Slowest relaxation of exchange of quanta between equally spaced levels

N particles react by
A + C ⇌ 2B, k = 4 forward, 3 back
A + D ⇌ B + C, k = 2 forward, 3 back
A + E ⇌ B + D, k = 2 forward, 3 back
A + E ⇌ 2C, k = 1 forward, 3 back
B + D ⇌ 2C, k = 1 forward, 2 back
B + E ⇌ C + D, k = 1 forward, 2 back
C + E ⇌ 2D, k = 1 forward, 1 back
at rates k·nn′/N, or k·n(n − 1)/N for like reactants. Bound the master equation's least nonzero decay rate Δ, over all compositions, as N → ∞.

All bounds are rounded outwards (lower ones down, upper ones up). The percentage width comes from the printed bounds.

Write dp/dt = −Hp/N. Detailed balance holds at A:B:C:D:E = 3:2:1:1:1, so H is similar to a sum of positive terms hᵢⱼ, one for each pair of particles. It conserves n(B) + 2n(C) + 3n(D) + 4n(E). Two particles: H = [[4,−6], [−4,6]] on AC,BB; H = [[2,−3], [−2,3]] on AD,BC; H = [[3,−3,−6], [−2,4,−4], [−1,−1,10]] on AE,BD,CC; H = [[1,−2], [−1,2]] on BE,CD; H = [[1,−2], [−1,2]] on CE,DD; and H = 0 on any other pair. So a pair term has norm 11.

Upper bounds. The fractions obey a′ = −4ac − 2ad − 3ae + 3b² + 3bc + 3bd + 3c², b′ = 8ac + 2ad + 2ae − 6b² − 3bc − 4bd − be + 2c² + 2cd, c′ = −4ac + 2ad + 2ae + 3b² − 3bc + 2bd + be − 10c² − 2cd − ce + d², d′ = −2ad + 2ae + 3bc − 4bd + be + 2c² − 2cd + 2ce − 2d², e′ = −3ae + 3bd − be + 3c² + 2cd − ce + d². Near an equilibrium, linear observables are eigenfunctions up to an error of order 1/√N, so each nonzero eigenvalue x of the linearized dynamics is at least Δ. Among the species present, its matrix is minus the Jacobian. For absent species it is instead minus the rate matrix of one such particle in that background, which counts as lost when a reaction leaves two of them. A search for equilibria with low x gave these examples. By composition A:B:C:D:E,
1:0:0:0:0 has [[0,0,0,0,0], [0,0,0,0,0], [0,0,4,0,0], [0,0,0,2,0], [0,0,0,0,3]], x²(x − 2)(x − 3)(x − 4) = 0, so Δ ≤ 2.
0:0:0:0:1 has [[3,0,0,0,0], [0,1,0,0,0], [0,0,1,0,0], [0,0,0,0,0], [0,0,0,0,0]], x²(x − 1)²(x − 3) = 0, so Δ ≤ 1.
1:4:12:72:432 has [[1488,−276,−80,−10,3], [−1104,804,−188,−10,2], [−960,−564,832,−130,6], [−720,−180,−780,330,−30], [1296,216,216,−180,19]]/521, so Δ ≤ 0.9492.
3:2:1:1:1 has [[9,−18,0,0,9], [−12,32,−24,0,−4], [0,−12,41,−10,−7], [0,0,−10,20,−10], [3,−2,−7,−10,12]]/8, x²(64x³ − 912x² + 4045x − 5715) = 0, so Δ ≤ 3.286.
3:4:4:8:16 has [[80,−60,−24,−6,9], [−80,108,−44,2,−2], [−32,−44,136,−22,−6], [−16,4,−44,62,−18], [48,−8,−24,−36,17]]/35, x²(8575x³ − 98735x² + 357294x − 393272) = 0, so Δ ≤ 2.082.

Lower bounds. H² sums products of pair terms that coincide (≥ 0), share one particle (T) or are disjoint (R ≥ 0). If T + tR ≥ κH for n particles and some fixed t, averaging over the n-subsets of N particles gives T + tR(n − 3)/(N − 3) ≥ κH(N − 2)/(n − 2). For large N the left side is at most H², so Δ ≥ κ/(n − 2). For n = 3, κ is the least generalized eigenvalue away from the zero mode. On the classes of connected states on which H acts:
AAC,ABB: H = [[8,−6], [−8,6]], T = [[32,−24], [−32,24]], κ = 4
AAD,ABC,BBB: H = [[4,−3,0], [−4,7,−18], [0,−4,18]], T = [[8,−18,54], [−24,78,−270], [16,−60,216]], κ² − 14κ + 12 = 0, κ = 7 − √37
AAE,ABD,ACC,BBC: H = [[6,−3,−6,0], [−4,6,−4,−6], [−2,−1,18,−6], [0,−2,−8,12]], T = [[18,−15,−66,54], [−20,28,20,−54], [−22,5,198,−114], [24,−18,−152,114]], 3κ³ − 55κ² + 206κ − 116 = 0, κ = 0.6830
ABE,ACD,BBD,BCC: H = [[4,−2,−6,−6], [−1,8,−6,−6], [−2,−4,14,−4], [−1,−2,−2,16]], T = [[12,18,−54,−18], [9,46,−54,−84], [−18,−36,128,−40], [−3,−28,−20,142]], 45κ³ − 884κ² + 4781κ − 4218 = 0, κ = 1.090
ACE,ADD,BBE,BCD,CCC: H = [[8,−2,−6,−3,−18], [−1,6,0,−3,0], [−4,0,8,−2,0], [−2,−4,−2,9,−12], [−1,0,0,−1,30]], T = [[50,−10,−30,0,−450], [−5,24,12,−27,54], [−20,16,26,−16,96], [0,−36,−16,68,−300], [−25,6,8,−25,600]], 122κ⁴ − 3917κ³ + 33854κ² − 97983κ + 67800 = 0, κ = 0.9970
ADE,BCE,BDD,CCD: H = [[5,−3,−6,−6], [−2,5,−2,−4], [−2,−1,10,−4], [−1,−1,−2,14]], T = [[18,−3,−42,−12], [−2,16,−4,−44], [−14,−2,64,−36], [−2,−11,−18,92]], 12κ³ − 181κ² + 821κ − 1020 = 0, κ = 2.025
AEE,BDE,CCE,CDD: H = [[6,−3,−6,0], [−4,5,−4,−4], [−2,−1,12,−2], [0,−1,−2,6]], T = [[18,−12,−30,24], [−16,16,8,−24], [−10,2,48,−26], [8,−6,−26,26]], 7κ³ − 70κ² + 179κ − 120 = 0, κ = 1.071
BEE,CDE,DDD: H = [[2,−2,0], [−2,3,−6], [0,−1,6]], T = [[2,−4,12], [−4,10,−36], [2,−6,24]], κ² − 5κ + 2 = 0, κ = (5 − √17)/2
CEE,DDE: H = [[2,−2], [−2,2]], T = [[2,−2], [−2,2]], κ = 1
So Δ ≥ 0.438.
For n = 4, t = 1, κ is the least generalized eigenvalue away from the zero mode. On the worst classes of connected states on which H acts:
AAAE,AABD,AACC,ABBC,BBBB: H = [[9,−3,−6,0,0], [−6,8,−4,−6,0], [−3,−1,26,−6,0], [0,−4,−16,16,−36], [0,0,0,−4,36]], T + R = [[54,−30,−132,54,0], [−60,64,40,−90,216], [−66,10,524,−186,216], [72,−60,−496,390,−1512], [0,16,64,−168,1080]], 4κ⁴ − 247κ³ + 4556κ² − 26380κ + 33984 = 0, κ = 1.789
AEEE,BDEE,CCEE,CDDE,DDDD: H = [[9,−3,−6,0,0], [−6,6,−4,−4,0], [−3,−1,14,−2,0], [0,−2,−4,7,−12], [0,0,0,−1,12]], T + R = [[54,−24,−60,24,0], [−48,34,16,−32,48], [−30,4,104,−32,24], [24,−16,−64,56,−192], [0,2,4,−16,120]], 4κ⁴ − 107κ³ + 961κ² − 3294κ + 3376 = 0, κ = 1.773
BEEE,CDEE,DDDE: H = [[3,−2,0], [−3,4,−6], [0,−2,6]], T + R = [[6,−8,12], [−12,22,−42], [6,−14,30]], (κ − 1)(κ − 6) = 0, κ = 1
CEEE,DDEE: H = [[3,−2], [−3,2]], T + R = [[6,−4], [−6,4]], κ = 2
So Δ ≥ 1/2.

Lower bounds on Δ as n grows. Knabe's version uses only the n-particle gap ε and the pair term's norm, and the other columns are κ/(n − 2):
n | largest matrix | gap ε of H ≥ | Knabe (ε − 11)/(n − 2) | t = 0 | t = 1 | t = 100 | seconds
3 | 5 | 3.438 | none | 0.438 | 0.438 | 0.438 | 0.08
4 | 8 | 4 | none | 1/2 | 1/2 | 1/2 | 0.1
5 | 12 | 4.627 | none | 0.542 | 0.542 | 0.542 | 0.1
7 | 24 | 6 | none | 3/5 | 3/5 | 3/5 | 0.3
10 | 55 | 8.227 | none | 0.653 | 0.653 | 0.653 | 0.4
15 | 150 | 12.18 | 0.0907 | 0.706 | 0.706 | 0.706 | 2

So 0.706 ≤ Δ ≤ 0.9492, a width of 26% of the upper bound. A worst state (uncertified) at n = 15, t = 100 has mean composition ≈0:5:1:4:90%, against <1:1:2:14:83% for the best equilibrium above.